Ground-state bootstrap of a soft mode with three components

On the whole of ℝ³, with ħ = 1, H = ½(p_x² + p_y² + p_z²) + V and
  V = (x² + y² + z²) − 0.25(x² + y² + z²)² − 0.5(x²y² + x²z² + y²z²) + 0.25(x² + y² + z²)³ + 0.25x.
Bound the ground energy E₀ on both sides.

Bounds, including derived ones, are rounded outwards (lower ones down, upper ones up). Widths and growth factors come from the printed numbers, and keep two significant digits.

Expanded, V = 0.25x⁶ + 0.75x⁴y² + 0.75x⁴z² + 0.75x²y⁴ + 1.5x²y²z² + 0.75x²z⁴ + 0.25y⁶ + 0.75y⁴z² + 0.75y²z⁴ + 0.25z⁶ − 0.25x⁴ − x²y² − x²z² − 0.25y⁴ − y²z² − 0.25z⁴ + x² + y² + z² + 0.25x. The ground state is invariant under z → −z, y → −y and (y, z) → (z, y). The partial derivatives of V are
  V_x = 1.5x⁵ + 3x³y² + 3x³z² + 1.5xy⁴ + 3xy²z² + 1.5xz⁴ − x³ − 2xy² − 2xz² + 2x + 0.25
  V_y = 1.5x⁴y + 3x²y³ + 3x²yz² + 1.5y⁵ + 3y³z² + 1.5yz⁴ − 2x²y − y³ − 2yz² + 2y
  V_z = 1.5x⁴z + 3x²y²z + 3x²z³ + 1.5y⁴z + 3y²z³ + 1.5z⁵ − 2x²z − 2y²z − z³ + 2z
Stationarity, ⟨[H, O]⟩ = 0, gives
  O = xp_x: ⟨p_x²⟩ = 1.5⟨x⁶⟩ + 3⟨x⁴y²⟩ + 3⟨x⁴z²⟩ + 1.5⟨x²y⁴⟩ + 3⟨x²y²z²⟩ + 1.5⟨x²z⁴⟩ − ⟨x⁴⟩ − 2⟨x²y²⟩ − 2⟨x²z²⟩ + 2⟨x²⟩ + 0.25⟨x⟩
  O = yp_y: ⟨p_y²⟩ = 1.5⟨x⁴y²⟩ + 3⟨x²y⁴⟩ + 3⟨x²y²z²⟩ + 1.5⟨y⁶⟩ + 3⟨y⁴z²⟩ + 1.5⟨y²z⁴⟩ − 2⟨x²y²⟩ − ⟨y⁴⟩ − 2⟨y²z²⟩ + 2⟨y²⟩
  O = p_x: 1.5⟨x⁵⟩ + 3⟨x³y²⟩ + 3⟨x³z²⟩ + 1.5⟨xy⁴⟩ + 3⟨xy²z²⟩ + 1.5⟨xz⁴⟩ − ⟨x³⟩ − 2⟨xy²⟩ − 2⟨xz²⟩ + 2⟨x⟩ + 0.25 = 0
So E₀ = ⟨ε⟩, with ε = x⁶ + 3x⁴y² + 3x⁴z² + 3x²y⁴ + 6x²y²z² + 3x²z⁴ + y⁶ + 3y⁴z² + 3y²z⁴ + z⁶ − 0.75x⁴ − 3x²y² − 3x²z² − 0.75y⁴ − 3y²z² − 0.75z⁴ + 2x² + 2y² + 2z² + 0.375x.

Every state has ⟨O†O⟩ ≥ 0, and the ground state also has ⟨O†[H, O]⟩ ≥ 0, as O cannot lower its energy. For O = ∂_x + W, with a polynomial W, these are ⟨P⟩ ≥ 0 and ⟨N⟩ ≥ 0, where
  P = xV_x + W² − W_x, N = ½V_xx − 2WV_x + 0.5|∇W|², and likewise in the other variables.

From below:
  O = ∂_x + 0.15 + 1.4x − 0.02x² − 0.01y² − 0.01z² + 0.27x³ + 0.13xy² + 0.13xz²: P₁ = 1.5729x⁶ + 3.0702x⁴y² + 3.0702x⁴z² + 1.5169x²y⁴ + 3.0338x²y²z² + 1.5169x²z⁴ − 0.0108x⁵ − 0.0106x³y² − 0.0106x³z² − 0.0026xy⁴ − 0.0052xy²z² − 0.0026xz⁴ − 0.2436x⁴ − 1.6356x²y² − 1.6356x²z² + 0.0001y⁴ + 0.0002y²z² + 0.0001z⁴ + 0.025x³ + 0.011xy² + 0.011xz² + 3.144x² − 0.133y² − 0.133z² + 0.71x − 1.3775
  O = ∂_y + 1.5y + 0.12x²y + 0.26y³ + 0.12yz²: P₂ = 1.5144x⁴y² + 3.0624x²y⁴ + 3.0288x²y²z² + 1.5676y⁶ + 3.0624y⁴z² + 1.5144y²z⁴ − 1.64x²y² − 0.22y⁴ − 1.64y²z² − 0.12x² + 3.47y² − 0.12z² − 1.5
  O = ∂_z + 1.5z + 0.12x²z + 0.12y²z + 0.26z³: P₃ = 1.5144x⁴z² + 3.0288x²y²z² + 3.0624x²z⁴ + 1.5144y⁴z² + 3.0624y²z⁴ + 1.5676z⁶ − 1.64x²z² − 1.64y²z² − 0.22z⁴ − 0.12x² − 0.12y² + 3.47z² − 1.5
  ε − 0.51P₁ − 0.48P₂ − 0.48P₃ = 0.197821x⁶ + 0.707286x⁴y² + 0.707286x⁴z² + 0.756429x²y⁴ + 1.545114x²y²z² + 0.756429x²z⁴ + 0.247552y⁶ + 0.803136y⁴z² + 0.803136y²z⁴ + 0.247552z⁶ + 0.005508x⁵ + 0.005406x³y² + 0.005406x³z² + 0.001326xy⁴ + 0.002652xy²z² + 0.001326xz⁴ − 0.625764x⁴ − 1.378644x²y² − 1.378644x²z² − 0.644451y⁴ − 1.425702y²z² − 0.644451z⁴ − 0.01275x³ − 0.00561xy² − 0.00561xz² + 0.51176x² + 0.45983y² + 0.45983z² + 0.0129x + 2.142525
This is 2.14 plus a sum of squares, whose exact Gram blocks have sizes 6, 5 and 5.
Hence E₀ ≥ 2.14.

From above:
  O = ∂_x + 2.3x: N₄ = −6.9x⁶ − 13.8x⁴y² − 13.8x⁴z² − 6.9x²y⁴ − 13.8x²y²z² − 6.9x²z⁴ + 8.35x⁴ + 13.7x²y² + 13.7x²z² + 0.75y⁴ + 1.5y²z² + 0.75z⁴ − 10.7x² − y² − z² − 1.15x + 3.645
  O = ∂_y + 2.3y: N₅ = −6.9x⁴y² − 13.8x²y⁴ − 13.8x²y²z² − 6.9y⁶ − 13.8y⁴z² − 6.9y²z⁴ + 0.75x⁴ + 13.7x²y² + 1.5x²z² + 8.35y⁴ + 13.7y²z² + 0.75z⁴ − x² − 10.7y² − z² + 3.645
  O = ∂_z + 2.3z: N₆ = −6.9x⁴z² − 13.8x²y²z² − 13.8x²z⁴ − 6.9y⁴z² − 13.8y²z⁴ − 6.9z⁶ + 0.75x⁴ + 1.5x²y² + 13.7x²z² + 0.75y⁴ + 13.7y²z² + 8.35z⁴ − x² − y² − 10.7z² + 3.645
  −ε − 0.26N₄ − 0.26N₅ − 0.26N₆ + 0.03V_x = 0.794x⁶ + 2.382x⁴y² + 2.382x⁴z² + 2.382x²y⁴ + 4.764x²y²z² + 2.382x²z⁴ + 0.794y⁶ + 2.382y⁴z² + 2.382y²z⁴ + 0.794z⁶ + 0.045x⁵ + 0.09x³y² + 0.09x³z² + 0.045xy⁴ + 0.09xy²z² + 0.045xz⁴ − 1.811x⁴ − 4.514x²y² − 4.514x²z² − 1.811y⁴ − 4.514y²z² − 1.811z⁴ − 0.03x³ − 0.06xy² − 0.06xz² + 1.302x² + 1.302y² + 1.302z² − 0.016x − 2.8356
This is −3 plus a sum of squares, whose exact Gram blocks have sizes 8, 4 and 4.
Hence E₀ ≤ 3.

Give weight 1 to x, y and z and weight 3 to each momentum. Both conditions, for all O up to a total weight, and stationarity, for products of two such O, form a semidefinite program in the moments. Its least and greatest ⟨H⟩ bound E₀, and its duals are checked exactly. The width between the bounds is relative to the zero-point energy, E₀ − min V ≈ 2.29.

constraints | free moments | lower | upper | width | seconds
⟨V⟩ with position moments only | 19 | −0.0157 | none | — | 0.02
weight 3, without ⟨O†[H, O]⟩ ≥ 0 | 18 | 2.16 | none | — | 0.04
weight 3 (23 operators) | 24 | 2.16 | 2.79 | 0.28 | 0.07
weight 4 (47 operators) | 52 | 2.246 | 2.319 | 0.032 | 0.2
weight 5 (86 operators) | 94 | 2.27546 | 2.2797 | 0.0019 | 1
weight 6 (150 operators) | 150 | 2.276408 | 2.27662 | 9.3×10⁻⁵ | 6
weight 7 (249 operators) | 239 | 2.27645954 | 2.27645995 | 1.8×10⁻⁷ | 33

Trial states give E₀ ≤ 2.288 (Hartree product) and E₀ ≤ 2.27645968 (24 oscillator states a variable). The bootstrap's upper bound passes the first at weight 5.

With constraints left out at weight 5, each bound's distance from the opposite end of the best interval, [2.27645954, 2.27645968], grows by the factor in brackets:

restriction | lower | upper
no O above weight 3 mixes variables | 2.219 (×57) | 2.57 (×91)
no O above weight 3 mixes three variables | 2.2752 (×1.3) | 2.2825 (×1.9)
⟨O†O⟩ only without momenta | 1.66 (×620) | 2.54 (×81)
⟨O†[H, O]⟩ ≥ 0 only to weight 4, stationarity kept | 2.2753 (×1.2) | 2.297 (×6.3)
no O of weight 5 acts on y or z | 2.252 (×24) | 2.316 (×12)

The same constraints bound other means. The further columns are uncertified.

mean of | certified at weight 5 | a loose optimum at weight 3, without ⟨O†[H, O]⟩ ≥ 0 | Hartree product state
x | [−0.0763, −0.0742] | −0.082 | −0.073
x² | [0.2783, 0.2800] | 0.29 | 0.27
y² | [0.2736, 0.2751] | 0.29 | 0.27
x²y² | [0.07158, 0.07234] | 0.086 | 0.074
y²z² | [0.07033, 0.07127] | 0.085 | 0.073
x⁴ | [0.2130, 0.2149] | 0.25 | 0.21
p_x² | [0.9336, 0.9364] | 0.88 | 0.94

O = y + 0.01xy − 0.05x²y − 0.07y³ − 0.05yz² has zero mean, ⟨O[H, O]⟩ ≤ 0.4218 and ⟨O²⟩ ≥ 0.2323, so E₁ − E₀ ≤ 1.816 (diagonalization gives 1.813). The variance of y is at least 0.273, so the dipole sum rule makes its polarizability at least 4 × 0.273² ≥ 0.298. The harmonic approximation min V + ½Σω, with min V ≈ −0.016 and ω ≈ 1.40, 1.40, 1.40, gives 2.084, which is provably too low.